Weighted clusters for a compass–Γ-type model on the hexagonal close-packed lattice, K = (−1, −1), Γ = 1

Spins 1/2 with Pauli matrices σ = (X, Y, Z) sit on the infinite hexagonal close-packed lattice. Its 3D cell has two sites (A1, A2), and A1(1,0,0) is A1 shifted by (1,0,0) cells. Each cell's twelve bonds form two symmetry classes:
class 1, K₁ = −1: x-bonds A1–A1(1,0,0), A1–A1(0,1,0), A1–A1(1,1,0); y-bonds A2–A2(1,0,0), A2–A2(0,1,0), A2–A2(1,1,0) (in a layer, making sheets)
class 2, K₂ = −1: z-bonds A1–A2, A1–A2(−1,0,0), A1–A2(0,1,0), A1–A2(0,0,1), A1–A2(−1,0,1), A1–A2(0,1,1) (between layers, making a connected net)
H = Σ K σᵞᵢσᵞⱼ + Γ Σ (σᵅᵢσᵝⱼ + σᵝᵢσᵅⱼ) counts each bond once, with Γ = 1. Here γ is the bond's own axis, and α and β are the other two. Bound the ground-state energy per site, e.

Bounds are rounded outwards (lower ones down, upper ones up). Gaps and percentages come from the printed numbers.

Let k₁, k₂ be the means of ⟨σᵞσᵞ⟩ over each class and g₁, g₂ those of ⟨σᵅσᵝ + σᵝσᵅ⟩ over each class. Then e = −3k₁ − 3k₂ + 3g₁ + 3g₂. A symmetry that permutes the bonds' axes permutes X, Y and Z with them, by a rotation that includes time reversal if the permutation is odd. One bond is diagonal in Bell states, with levels 1, 1, −3, 1. Term by term, e ≥ −6 × 3 = −18.0000.

Any state bounds e from above. These repeat a unit along the given cell vectors, perhaps with commuting or disjoint gates on top, so that interval arithmetic can evaluate them on the infinite lattice.
optimized unit | repeated by | e ≤
two unentangled spins | (1,0,0) (0,1,0) (0,0,1) | −6 + 10⁻⁶
two spins with 12 commuting gates exp(−iθSᶻSᶻ), one a bond, in local axes | (1,0,0) (0,1,0) (0,0,1) | −6.5279
one 16-site cluster | (2,3,0) (1,0,1) (1,−1,−1) | −6.2639
one 16-site cluster joined by four 4-site gates | (2,0,0) (1,2,−1) (0,2,1) | −6.3871

For Anderson's cluster bound, spread one cell's total couplings, −6 for k₁, −6 for k₂, 6 for g₁ and 6 for g₂, over the matching terms in a cluster, to make an operator W. Averaged over its symmetry copies, ⟨W⟩ = 2e in the ground state, so e ≥ λ/2 for its lowest eigenvalue λ. The weights can be tuned, and other terms added with weights that cancel over equivalent places, since neither changes that average. These are five of 38 clusters tried with tuned weights, each the best trade-off of bound and simplicity in its size range, except IV, picked as a weaker contrast:
I, a triangle with two of its 22 neighbours: A1, A2, A2(0,1,0), A1(1,0,0), A1(1,1,0)
II, a triangle with four of its 22 neighbours: A1, A2, A2(0,1,0), A1(1,0,0), A1(1,1,0), A1(0,1,0), A1(0,−1,0)
III, a triangle with five of its 22 neighbours: A1, A2, A2(0,1,0), A2(−1,0,0), A1(1,0,0), A1(1,1,0), A1(0,1,0), A1(0,−1,0)
IV, a class-1 triangle with five of its 23 neighbours: A1, A1(1,0,0), A1(0,−1,0), A2, A2(0,0,1), A1(1,1,0), A1(1,−1,0), A1(−1,−1,0)
V, a triangle with eight of its 22 neighbours: A1, A2, A2(0,1,0), A2(−1,0,0), A2(1,1,0), A1(1,0,0), A1(1,1,0), A1(0,1,0), A1(0,−1,0), A2(0,0,1), A2(0,1,1)

The table has certified lower bounds on e, with the number of free weights in brackets. The gap is from a row's best bound to the best trial state's energy, relative to that energy's magnitude, 6.5279.
cluster | sites | bonds by class | equal weights | tuned weights | added pair terms | added four-site terms | gap | seconds
I | 5 | 4+4 | −8.3591 | −8.1600 (6) | −8.1071 (33) | −8.1071 (114) | 24% | 0.6
II | 7 | 8+6 | −8.0342 | −7.5937 (12) | −7.2037 (66) | not run | 10% | 3
III | 8 | 10+7 | −7.8183 | −7.3014 (16) | −7.0517 (104) | not run | 8.0% | 14
IV | 8 | 9+6 | −8.1351 | −8.0090 (2) | −7.1266 (16) | none free | 9.2% | 1
V | 11 | 13+15 | −7.3370 | −6.9615 (28) | not run | not run | 6.6% | 15
On V, tuned weights close 46% of the gap from −7.3370.

Number the sites of II from 1 to 7. Each row's terms share its weight evenly.
for | terms | equal weight | mean in a ground state of that W | tuned weight
k₁ | 1–4, 1–5 | −1.5 | 0.633 | −3.9
k₁ | 1–6, 1–7 | −1.5 | 0.635 | −3.3
k₁ | 2–3 | −0.75 | 0.518 | −1.9
k₁ | 4–5 | −0.75 | 0.618 | 0.2
k₁ | 4–7, 5–6 | −1.5 | 0.696 | 2.9
k₂ | 1–2, 1–3 | −2 | 0.322 | −3.7
k₂ | 2–4, 3–5 | −2 | 0.400 | −1.1
k₂ | 2–7, 3–6 | −2 | 0.458 | −1.2
g₁ | 1–4, 1–5 | 1.5 | −0.570 | 1.8
g₁ | 1–6, 1–7 | 1.5 | −0.580 | 1.9
g₁ | 2–3 | 0.75 | −0.022 | 1.5
g₁ | 4–5 | 0.75 | −0.638 | 0.1
g₁ | 4–7, 5–6 | 1.5 | −0.738 | 0.7
g₂ | 1–2, 1–3 | 2 | −0.965 | 4.1
g₂ | 2–4, 3–5 | 2 | −1.109 | 1
g₂ | 2–7, 3–6 | 2 | −1.217 | 0.9
Equal weights let g₁ be −0.738 on 4–7 but −0.022 on the equivalent 2–3. Tuning gives these two terms the weights 0.35 and 1.5, and both means become −0.434 in a mixture of the tuned W's lowest states. With these rounded weights, interval Cholesky factorization proves W ≥ −15.1888, so e ≥ −7.5944. The table's −7.5937 comes from a separate certificate, with the weights tuned to seven decimals.

That optimum still tells apart operators that the lattice makes equivalent. Added terms equalize the set below, the best of up to four tried, using five of the 54 further free weights.
added terms | mean beforehand | weight
Y₁Z₂, Y₁Z₃ | −0.026 | −3.31
Z₁X₂, Z₁X₃ | 0.029 | 3.31
X₂Z₄, X₃Z₅ | 0.070 | 3.95
Z₂Y₄, Z₃Y₅ | −0.057 | −3.95
X₂Z₇, X₃Z₆ | 0.076 | 2.7
Z₃Y₆, Z₂Y₇ | −0.052 | −2.7
The 16 earlier weights are now −2.31, −2.73, −1.84, −0.78, 1.66, −2.94, −1.47, −1.59, 2.15, 1.89, 0.28, 0.1, 1.58, 2.95, 1.59, 1.46. With this rounding, W ≥ −14.5656, so e ≥ −7.2828, a gain of 0.3116. The table's −7.2037 comes from a separate certificate, with all 66 free weights tuned to seven decimals.

The best lower bound is the table's entry for V with tuned weights, whose certificate isn't printed. So −6.9615 ≤ e ≤ −6.5279, which is 0.5279 to 0.9615 below the unentangled state's −6.
uncertified mean | optimum of cluster V | best trial state | difference × coefficient in e
k₁ | 0.8059 | 0.9180 | −0.3363
k₂ | 0.1445 | 0.0851 | 0.1782
g₁ | −0.3998 | −0.1702 | 0.6888
g₂ | −0.9703 | −1.0028 | −0.0975
The last column adds up to 0.4332, which differs from cluster V's gap of 0.4336 owing to rounding.

Retuning cluster III, without added terms, at other values of Γ gives these bounds, beside its uncertified means:
Γ | e ≥ | k₁ | k₂ | g₁ | g₂
0.25 | −4.2921 | 0.77 | 0.35 | −0.29 | −0.96
0.5 | −5.2598 | 0.78 | 0.32 | −0.36 | −0.96
0.75 | −6.2593 | 0.77 | 0.31 | −0.40 | −0.95
1.25 | −8.4251 | 0.73 | 0.17 | −0.51 | −1.02
1.5 | −9.5882 | 0.69 | 0.15 | −0.56 | −1.01
2 | −11.9923 | 0.63 | 0.11 | −0.65 | −0.98
Used as a trial state at another Γ, the original ground state has energy e + (3g₁ + 3g₂)(Γ − 1), which can't be below that row's bound. Since e ≤ −6.5279, Γ = 2 gives 3g₁ + 3g₂ ≥ (−11.9923 + 6.5279)/1 ≥ −5.465 and Γ = 0.25 gives 3g₁ + 3g₂ ≤ (−4.2921 + 6.5279)/(−0.75) ≤ −2.981.